Low levels of a potential that changes its power in two dimensions, bounded by tangent power laws

In the continuum in two dimensions, H = −∇² + V(r) (ħ = 1, mass ½), with V(r) = 0.5r√(1 + r²). A level (n,ℓ) has n radial nodes and angular momentum ℓ. Bound (0,0), (0,1), (1,0), (0,2), (0,3), (1,2), (0,4), (2,1) and (3,0), with errors relative to each level's kinetic energy.

Bounds are rounded outwards (lower ones down, upper ones up). Errors and gaps come from the printed numbers.

Here V′ = 0.5(1 + 2r²)/√(1 + r²) is positive, and V″ = 0.5r(3 + 2r²)/(1 + r²)^(3/2). If V is a convex function of h(r), each tangent c + a h lies below V and bounds every level from below, by min–max. Concavity gives upper bounds. Any contact radius t is valid. The tables round the best t, and give the tangent's a and c, the level in the potential a h, and the bound that results. Errors are measured from the middle of the node count's intervals, in the last table.

For h = −1/r, rV″ + 2V′ = 0.5(2 + 9r² + 6r⁴)/(1 + r²)^(3/2) is positive, so V is convex in h. Then a = 0.5t²(1 + 2t²)/√(1 + t²) and c = 0.5t(2 + 3t²)/√(1 + t²). The Coulomb levels give E ≥ c − 0.25a²/N², with N = n + ℓ + 0.5. This is best where t³V′ = 0.5t³(1 + 2t²)/√(1 + t²) equals 2N².
level | N | t | a | c | level of a h | lower | error
(0,0) | 0.5 | 0.82 | 0.6096 | 1.2736 | −0.3716 | 0.902 | 98%
(0,1) | 1.5 | 1.45 | 3.106 | 3.419 | −1.072 | 2.34 | 50%
(1,0) | 1.5 | 1.45 | 3.106 | 3.419 | −1.072 | 2.34 | 99%
(0,2) | 2.5 | 1.88 | 6.6963 | 5.5635 | −1.7936 | 3.76 | 34%
(0,3) | 3.5 | 2.2 | 10.695 | 7.520 | −2.334 | 5.18 | 25%
(1,2) | 3.5 | 2.2 | 10.695 | 7.520 | −2.334 | 5.18 | 60%
(0,4) | 4.5 | 2.5 | 15.67 | 9.633 | −3.031 | 6.60 | 20%
(2,1) | 3.5 | 2.2 | 10.695 | 7.520 | −2.334 | 5.18 | 83%
(3,0) | 3.5 | 2.2 | 10.695 | 7.520 | −2.334 | 5.18 | 99.7%

For h = r², rV″ − V′ = −0.5/(1 + r²)^(3/2) is negative, so V is concave in h. Then a = 0.25(1 + 2t²)/(t√(1 + t²)) and c = 0.25t/√(1 + t²). The oscillator gives E ≤ c + M√a, with M = 4n + 2ℓ + 2. This is best where t³V′ = 0.5t³(1 + 2t²)/√(1 + t²) equals 0.5M².
level | M | t | a | c | level of a h | upper | error
(0,0) | 2 | 1.18 | 0.51842 | 0.1907 | 1.4400 | 1.631 | 3.3%
(0,1) | 4 | 1.68 | 0.505760 | 0.21482 | 2.84467 | 3.0595 | 0.62%
(1,0) | 6 | 2.1 | 0.50261 | 0.2257 | 4.2537 | 4.480 | 1.1%
(0,2) | 6 | 2.1 | 0.502613 | 0.22572 | 4.25371 | 4.4795 | 0.21%
(0,3) | 8 | 2.4 | 0.501603 | 0.23077 | 5.66591 | 5.8967 | 0.092%
(1,2) | 10 | 2.7 | 0.501033 | 0.23444 | 7.07837 | 7.3129 | 0.23%
(0,4) | 10 | 2.7 | 0.501033 | 0.23444 | 7.07837 | 7.3129 | 0.051%
(2,1) | 12 | 2.9 | 0.50079 | 0.2363 | 8.4920 | 8.729 | 0.33%
(3,0) | 14 | 3.1 | 0.500613 | 0.2379 | 9.9056 | 10.144 | 0.38%

For h = r, V″ = 0.5r(3 + 2r²)/(1 + r²)^(3/2) is positive, so V is convex in h. Then a = 0.5(1 + 2t²)/√(1 + t²) and c = −0.5t³/√(1 + t²). By scaling, E ≥ c + ε a^(2/3), where ε is a node-count bound for −∇² + r.
level | ε | t | a | c | level of a h | lower | error
(0,0) | 1.7372 | 1.1 | 1.15027 | −0.4477 | 1.9071 | 1.459 | 21%
(0,1) | 2.872 | 1.62 | 1.641 | −1.117 | 3.996 | 2.87 | 13%
(1,0) | 3.6702 | 1.95 | 1.9633 | −1.692 | 5.755 | 4.06 | 19%
(0,2) | 3.8175 | 2 | 2.0125 | −1.789 | 6.085 | 4.29 | 8.7%
(0,3) | 4.6581 | 2.3 | 2.3086 | −2.426 | 8.137 | 5.71 | 6.5%
(1,2) | 5.2629 | 2.6 | 2.6062 | −3.155 | 9.967 | 6.81 | 14%
(0,4) | 5.429 | 2.6 | 2.6062 | −3.155 | 10.282 | 7.12 | 5.4%
(2,1) | 5.8671 | 2.8 | 2.8050 | −3.692 | 11.669 | 7.97 | 18%
(3,0) | 6.474 | 3 | 3.00416 | −4.2691 | 13.4789 | 9.20 | 19%

A validated node count gives the true levels. They are shown with the gap between the best bounds above, the uncertified kinetic energy and mean radius, and the local power 1 + rV″/V′ there:
level | E between | envelope gap | ⟨T⟩ | ⟨r⟩ | power
(0,0) | 1.6071 and 1.6072 | 24% | 0.722 | 1.04 | 1.85
(0,1) | 3.05064 and 3.05065 | 13% | 1.42 | 1.57 | 1.95
(1,0) | 4.4561 and 4.4562 | 20% | 2.13 | 1.84 | 1.97
(0,2) | 4.47499 and 4.47500 | 8.9% | 2.13 | 1.97 | 1.98
(0,3) | 5.89408 and 5.89409 | 6.6% | 2.83 | 2.30 | 1.99
(1,2) | 7.30492 and 7.30493 | 14% | 3.54 | 2.47 | 1.99
(0,4) | 7.31110 and 7.31111 | 5.4% | 3.54 | 2.59 | 1.99
(2,1) | 8.7148 and 8.7149 | 18% | 4.25 | 2.64 | 1.99
(3,0) | 10.1251 and 10.1252 | 19% | 4.96 | 2.83 | 1.99

Of the eight steps between these levels in order of energy, the envelopes prove (0,0) < (0,1), (0,1) < (1,0), (0,2) < (0,3), (0,3) < (1,2), (0,4) < (2,1) and (2,1) < (3,0).